Eight particles with a nuclear force without exchange: the lowest level of each permutation symmetry

Eight particles of equal mass move in the three-dimensional continuum at zero total momentum, with H = Σpᵢ²/2m + Σv(rᵢⱼ) over 28 pairs and v(r) = −57 exp(−0.7r)/r. Units are MeV and fm, with ħ²/m = 41.47. Functions of their positions are sorted by Young diagrams, from the symmetric [8] to the antisymmetric [1,1,1,1,1,1,1,1]. Bound the bottom E of the spectrum for each diagram with at most four columns (as spin and isospin require of nucleons) and at most four rows. Which orderings follow?

Bounds are rounded outwards (lower ones down, upper ones up). Gaps come from the printed numbers.

Pairs. At zero total momentum H is the sum over pairs of ap² + v with a = 82.94/8 (Hall–Post), so an even pair is above that operator's lowest even level, and an odd pair above its lowest odd one (0 if there is none). These are at least −45.09 and 0. On average, even pairs outnumber odd ones by the diagram's content, Σ(column − row).
Stars. H is also half the sum, over each choice of a central particle, of the others moving independently around it in ap² + v with a = 41.47/7 (Lévy-Leblond). They must fill its levels as if each column of the diagram were one kind of fermion. Let Fₙ be the sum of the lowest n states; labels such as 1p count the levels within a partial wave. A column of length n then contributes [(8 − n)Fₙ + nFₙ₋₁]/2. The lowest states are at or above −101.21 (1s), −7.94 (2s) and −6.32 (1p ×3).
diagram | content | even, odd pairs | pairs: E ≥
[4,4] | 8 | 18, 10 | −812
[4,3,1] | 4 | 16, 12 | −722
[4,2,2] | 2 | 15, 13 | −677
[4,2,1,1] | 0 | 14, 14 | −632
[3,3,2] | 0 | 14, 14 | −632
[3,3,1,1] | −2 | 13, 15 | −587
[3,2,2,1] | −4 | 12, 16 | −542
[2,2,2,2] | −8 | 10, 18 | −451
Stars beat pairs for none of these; for [2,2,2,2] they give 4 F₄ + 4 F₃ ≥ −950.

Upper bounds come from one determinant for each column, a product that has exactly that symmetry because the columns fill nested sets of oscillator orbitals, the lowest being exp(−r²/2s), filled in the order x, y, z, xx, xy, xz, yy, …. With Q quanta, their internal kinetic energy is 41.47(Q + 10.5)/2s, and their potential energy is a sum of Talmi integrals Iₖ, the means of v in the densities r²ᵏ exp(−r²/2s). The gap to the best lower bound is relative to the size of the lower bound. Where no s binds, separated particles give 0.
diagram | Q | ⟨V⟩ | s | E ≤ | gap
[4,4] | 4 | (33/2)I₀ + 7I₁ + (9/2)I₂ | 0.451 | −175 | 78%
[4,3,1] | 4 | (59/4)I₀ + (21/2)I₁ + (11/4)I₂ | 0.476 | −153 | 79%
[4,2,2] | 4 | 14I₀ + 12I₁ + 2I₂ | 0.487 | −144 | 79%
[4,2,1,1] | 4 | (53/4)I₀ + (27/2)I₁ + (5/4)I₂ | 0.499 | −135 | 79%
[3,3,2] | 5 | 12I₀ + 12I₁ + 4I₂ | 0.715 | −63 | 90%
[3,3,1,1] | 5 | (45/4)I₀ + (27/2)I₁ + (13/4)I₂ | 0.74 | −56 | 90%
[3,2,2,1] | 5 | (21/2)I₀ + 15I₁ + (5/2)I₂ | 0.766 | −49 | 91%
[2,2,2,2] | 6 | (31/4)I₀ + (33/2)I₁ + (15/4)I₂ | – | 0 | –

What follows. The bounds order 0 of the 28 pairs of diagrams.